Ground-state bootstrap of a Kerr oscillator with four-photon driving

A bosonic mode a has, with no cut-off on the number of quanta,
  H = a†²a² + a†a + 0.25(a†⁴ + a⁴) + (a†²a + a†a²).
Bound its lowest eigenvalue E₀ on both sides.

Bounds, including derived ones, are rounded outwards (lower ones down, upper ones up). Widths and growth factors come from the printed numbers, and keep two significant digits.

Means are taken in a ground state, averaged over complex conjugation, so they are real. The equation of motion is
  [a, H] = a†³ + 2a†a² + 2a†a + a² + a
For y(m, n) = ⟨a†ᵐaⁿ⟩, stationarity is the recursion
  −n y(m + 3, n − 1) + 2(m − n) y(m + 1, n + 1) + m y(m − 1, n + 3) + (m − 2n) y(m + 1, n) + (2m − n) y(m, n + 1) − 1.5n(n − 1) y(m + 2, n − 2) + (m − n)(m + n) y(m, n) + 1.5m(m − 1) y(m − 2, n + 2) − n(n − 1) y(m, n − 1) + m(m − 1) y(m − 1, n) − n(n − 2)(n − 1) y(m + 1, n − 3) + m(m − 2)(m − 1) y(m − 3, n + 1) − 0.25n(n − 3)(n − 2)(n − 1) y(m, n − 4) + 0.25m(m − 3)(m − 2)(m − 1) y(m − 4, n) = 0
Some of its first cases, as ⟨[O, H]⟩ = 0, are
  O = a: ⟨a³⟩ + 2⟨a†a²⟩ + ⟨a²⟩ + 2⟨a†a⟩ + ⟨a⟩ = 0
  O = a²: 6⟨a†a³⟩ + 2⟨a³⟩ + 4⟨a†a²⟩ + 7⟨a²⟩ + 2⟨a⟩ = 0
  O = a†a²: −⟨a⁵⟩ + 2⟨a†a⁴⟩ + 2⟨a†²a³⟩ + 3⟨a†²a²⟩ + 3⟨a³⟩ + 3⟨a†a²⟩ + 2⟨a†a⟩ = 0
  O = a³: 6⟨a†a⁴⟩ + 3⟨a†²a³⟩ + 3⟨a⁴⟩ + 6⟨a†a³⟩ + 9⟨a³⟩ + 9⟨a†a²⟩ + 6⟨a²⟩ + 6⟨a⟩ = 0
No operator lowers the ground energy, so ⟨O†[H, O]⟩ ≥ 0:
  O = a: −⟨a⁴⟩ − 2⟨a†²a²⟩ − 3⟨a†a²⟩ − ⟨a†a⟩ ≥ 0
  O = a†: ⟨a⁴⟩ + 2⟨a†²a²⟩ + 3⟨a†a²⟩ + 5⟨a†a⟩ + 4⟨a⟩ + 1 ≥ 0
  O = a†a: −4⟨a⁴⟩ − ⟨a†a²⟩ ≥ 0
  O = a²: −2⟨a†a⁵⟩ − 4⟨a†³a³⟩ − 6⟨a†²a³⟩ − 3⟨a⁴⟩ − 4⟨a†²a²⟩ − 2⟨a†a²⟩ ≥ 0
  O = a†²: 2⟨a†a⁵⟩ + 4⟨a†³a³⟩ + 6⟨a†²a³⟩ + 7⟨a⁴⟩ + 28⟨a†²a²⟩ + 30⟨a†a²⟩ + 40⟨a†a⟩ + 24⟨a⟩ + 8 ≥ 0

For a short certificate, H equals −2.6 + v†Gv, where the positive pivots of G's Gaussian elimination show that it is a sum of squares:
  v = (a², a†a, a†², a, a†, 1), G = [0.7837, −0.0188, 0.25, 1.02, −0.32, 0.371; −0.0188, 0.131, 0.0188, −0.0466, 0.108, −0.513; 0.25, 0.0188, 0.0853, 0.32, −0.0814, 0.023; 1.02, −0.0466, 0.32, 1.3378, −0.4316, 0.58; −0.32, 0.108, −0.0814, −0.4316, 0.216, −0.5252; 0.371, −0.513, 0.023, 0.58, −0.5252, 2.2134], pivots ≈ 0.78, 0.13, 8.4×10⁻⁴, 0.0049, 0.0015, 0.056
So E₀ ≥ −2.6.

By themselves, squares O†O with O above degree 2 add nothing, since their leading terms can't cancel. They count in the rows that impose both ⟨O†O⟩ ≥ 0 and ⟨O†[H, O]⟩ ≥ 0. The table has the least and greatest ⟨H⟩ that the constraints allow, for all O up to a degree, from exactly checked semidefinite duals. The width between them is relative to 1.40, the best upper bound's gain over the best coherent state, whose energy is about −0.25.

constraints | free moments | lower | upper | width | seconds
squares only | 8 | −2.52 | none | — | 0.02
both, degree 2 | 9 | −2.52 | 0.06 | 1.8 | 0.03
both, degree 3 | 12 | −1.77 | −1.18 | 0.42 | 0.06
both, degree 4 | 15 | −1.65227 | −1.38 | 0.19 | 0.1
both, degree 5 | 18 | −1.65157657 | −1.6515744 | 1.6×10⁻⁶ | 0.2

A trial state with 70 oscillator states gives E₀ ≤ −1.65157649. With constraints left out at degree 5, each bound's distance from the opposite end of the best interval, [−1.65157657, −1.65157649], grows by the factor in brackets:

restriction | lower | upper
O above degree 2 only annihilates | −2.47 (×1.0×10⁷) | −0.01 (×7.6×10⁵)
O above degree 2 has at most one creation operator | −2.03 (×4.7×10⁶) | −0.02 (×7.5×10⁵)
⟨O†[H, O]⟩ ≥ 0 only to degree 4, stationarity kept | −1.6515776 (×14) | −1.65143 (×68)
⟨O†O⟩ only to degree 4 | −1.651630 (×670) | −1.6426 (×4100)

With ⟨H⟩ at most the trial state's energy, the constraints bound other means, beside uncertified values.

mean of | certified at degree 5 | an optimum with squares only
a†a | [2.98187, 2.98188] | 4.65
a†²a² | [11.16450, 11.16452] | 17.76
a† + a | [−2.60671, −2.60670] | −3.10
a†² + a² | [1.24606, 1.24608] | 1.55

The best coherent state, rounded to a = −1.2 − i, gives E₀ ≤ −0.245. The ratio ⟨a†²a²⟩/⟨a†a⟩² is in [1.2556, 1.2557], so the quanta are bunched.